A moment bootstrap for the t–J model on the kagome lattice at n = 7/9

Spin-½ electrons move on an infinite two-dimensional lattice with sites A, B and C in each cell, and the operators c are projected so that no site is doubly occupied. Each cell's bonds, with the far end's cell offset in brackets, are A–B, A–C, B–C, B–A(1,0), C–A(0,1), B–C(1,−1). Each site has four bonds.

  H = Σ_bonds [−t T_ij + J(S_i·S_j − (1/4) n_i n_j)],

with T_ij = Σ_σ (c†_iσ c_jσ + h.c.), n_i = n_i↑ + n_i↓ and S_i the spin at i. Here t = −1 and J = 0.4. There are n = 7/9 electrons per site, or 7/3 per cell, and e is the ground-state energy per site. Which families of operators raise the lower bound on e most?

Bounds on e are rounded outwards (lower ones down, upper ones up). Gaps and percentages come from the rounded bounds.

For any operators O_a, the matrix ⟨O_a† O_b⟩ is positive semidefinite. The expectation values (moments) of a ground state averaged over the symmetries of H obey this. So the least energy of all symmetric moments that do, and that have the given density, is a lower bound, which a sum of squares certifies. Sites are named by position, so B10 is site B of cell (1,0). The equation of motion
  [c↑(A11), H] = [c↑(B01) + c↑(C10) + c↑(B11) + c↑(C11)] − 0.1 [n(B01) + n(C10) + n(B11) + n(C11)] c↑(A11) + 0.2([S(B01) + S(C10) + S(B11) + S(C11)]·σ c(A11))↑ − 0.5 n(A11) [c↑(B01) + c↑(C10) + c↑(B11) + c↑(C11)] + (S(A11)·σ [c(B01) + c(C10) + c(B11) + c(C11)])↑
suggests which O to try, with σ the Pauli matrices.

Positive density matrices on single bonds, kept throughout, give e ≥ −1.3334. At that optimum the amplitudes g = ⟨c†_i↑ c_j↑⟩ around a site have Σg² = 4 × 0.111² ≈ 0.049, within Pauli's limit ⟨n↑⟩(1 − ⟨n↑⟩) = 0.389 × 0.611 ≈ 0.238. Operators are taken from windows: those of radius 0 to 5, counted in bonds, around the sites A00 B00 C00 hold 3, 9, 21, 36, 57 and 81 sites. Taking as O every c_i and c†_i in the largest window gains nothing at this precision. That optimum has Σg² = 4 × 0.111² ≈ 0.049. The site is empty, spin up or spin down with probabilities 0.222, 0.389 and 0.389, and Cauchy–Schwarz limits Σg² to 0.222 × 0.389 ≈ 0.086.

Upper bounds come from trial states. Uncorrelated sites, filled at random, have energy −49/405. A Fermi sea with one fixed spin direction on each site in a tripled cell (a net spin of 0.28 per site, densities that differ by up to 0.31 on equivalent sites) gives e ≤ −0.6711. Separate strips holding 8/9 of the bonds, in matrix-product states of bond dimension 120, give e ≤ −0.7617. A gap is the distance from a lower bound to −0.7617, relative to the energy −49/405 + 0.7617 ≈ 0.6407 gained over the uncorrelated sites.

Each round now tries every remaining family and keeps the best. One-site operators fill the window of radius 2, and the others that of radius 1, which has 12 bonds. Here a pair i, j is a bond; a triple i, j, k is any three connected sites; l is two bonds from i; ñ_i = n_i − 2/3. Adjoints and all spin components are included. The 5-site ρ is the density matrix of the sites A01 B01 C01 C10 A11. Each entry is the rise of the rounded lower bound, in percent of the distance 0.5717 from −1.3334 to the upper bound, and 0 stands for anything under 0.05.
family | new moments at first | round 1 | round 2 | round 3
{n_i, S_i, c†_i c_j} | 98 | 59.4 | 0.7 | 0.2
c_i c_j | 22 | 0 | 1.9 | 0
ñ_i c_j | 141 | 6.0 | 3.0 | 0.5
S_i c_j | 171 | 75.3 | kept | kept
S_i S_j | 29 | 17.3 | 0 | 0
ñ_i ñ_j | 13 | 0 | 0 | 0
c†_i c_j c_k | 977 | 2.9 | 2.9 | 0.7
ñ_i ñ_j c_k | 467 | 5.2 | 1.5 | 0.4
c_i c_l | 30 | 0 | 0 | 0
S_i c_l | 255 | 0 | 0.3 | 0.1
S_i S_l | 35 | 0 | 0 | 0
5-site ρ | 182 | 71.7 | 5.9 | kept
Once S_i c_j is in, the gain from c_i c_j grows from 0% to 1.9%. Most of what 5-site ρ offered in round 1 is also supplied by S_i c_j. Most of what {n_i, S_i, c†_i c_j} offered in round 1 is also supplied by S_i c_j.

In the ladder each row adds to those above it. The last columns are some uncertified means at one optimum. Sums and limits use their unrounded values.
added | moments | largest matrix | seconds for this solve alone | lower bound | gap | T_ij | S_i·S_j | n_i n_j | Σg² | its Cauchy–Schwarz limit
bonds only | 4 | 2 | <0.1 | −1.3334 | 89% | −0.444 | −0.417 | 0.556 | 0.049 | 0.086
c_i | 59 | 81 | 0.2 | −1.3334 | 89% | −0.444 | −0.417 | 0.556 | 0.049 | 0.086
S_i c_j | 230 | 105 | 0.7 | −0.9029 | 22% | −0.346 | −0.125 | 0.556 | 0.030 | 0.086
5-site ρ | 385 | 105 | 0.9 | −0.8690 | 17% | −0.345 | −0.083 | 0.566 | 0.030 | 0.086
c†_i c_j c_k | 1466 | 201 | 17 | −0.8649 | 16% | −0.344 | −0.078 | 0.572 | 0.030 | 0.086
A spin with four neighbours has Σ_j S_i·S_j ≥ −1.5. In the row 'c_i', a site holds a spin with probability 0.778, which allows −1.167, yet the sum is −1.667. The later rows respect this to 0.01.

From the bound −0.8649 after round 3, leaving out c_i costs 0.0290; S_i c_j costs 0.0285; 5-site ρ costs 0.0214; c†_i c_j c_k costs 0.0041.

The gap 0.1032 of the best bound splits among the terms of H by the difference of their uncertified means:
term | coefficient per site | mean in the bound | in the best trial state | part of the gap
T_ij | 2 | −0.344 | −0.297 | 0.094
S_i·S_j | 0.8 | −0.078 | −0.066 | 0.010
n_i n_j | −0.2 | 0.572 | 0.577 | −0.001

Result: −0.8649 ≤ e ≤ −0.7617, a gap of 16%. The best mean-field energy found, −0.6711, is too high by 0.0906 to 0.1938.